Onsager's bound for 8 ions in an anisotropic harmonic trap

8 classical point ions move in three dimensions, each of charge q = 1. A pair at distance r has the energy qq′/r, and the trap gives each particle (x² + y² + 9z²)/2. Enclose the lowest energy E₀.

Bounds are rounded outwards (lower ones down, upper ones up), and the balanced spring constants down. Gaps come from the printed bounds.

Onsager's idea is to smear each charge over a ball of radius a. By Newton's theorem that can only lower the repulsions, and it adds the self-energy 3q²/(5a). The result is a charged fluid, whose energy is convex in its density, so it can't lie below the fluid's equilibrium.

The fluid. A uniform ellipsoid with charge Q = 8 cancels the trap if its semi-axes have the product 3Q/11 = 24/11 and its depolarizing factors are 1/11, 1/11 and 9/11. The semi-axes X, Y, Z = 2.5219, 2.5219, 0.3431 balance spring constants of 0.9999, 0.9999, 8.9987, just below the true ones, which keeps the bound valid. Its energy is 0.9Q² R_F(X², Y², Z²) = 57.6 × 0.574085 ≈ 33.067, with Carlson's elliptic integral.

Smearing also raises a particle's trap energy by (11/10)qa². The two costs are least at a³ = (3/11)q, when the ball has the fluid's density, and then total 0.9q²/a. So a = 0.6485, and with the unrounded a each particle costs 1.38782. Subtracting 11.103 gives E₀ ≥ 21.96.

The best of 300 numerical descents gives 21.96 ≤ E₀ ≤ 23.30. Smearing adds 0.6729 to each of its second moments Σqx², which the table compares with the fluid's.
axis | fluid's edge | farthest particle | fluid's moment | crystal's | smeared crystal's
x | 2.52 | 1.48 | 10.18 | 7.766 | 8.439
y | 2.52 | 1.48 | 10.18 | 7.765 | 8.438
z | 0.34 | 0.00 | 0.1883 | 0 | 0.6729

Overlapping balls account for under 0.1% of the gap (uncertified, from unrounded values): 7 pairs within 1.30, the closest at 1.29. The rest is the smeared crystal's energy above the fluid's. Relative to the correlation energy, 9.767, by which the crystal undercuts the 33.067 of the fluid, the gap is 14%. Other shapes, each at its best size, do no better:
smearing | lower bound | gap
hollow spheres | 21.41 | 19%
Gaussian clouds | 21.58 | 18%

By the virial theorem the trap holds a third of E₀, so in any ground state its energy is between 7.32 and 7.77.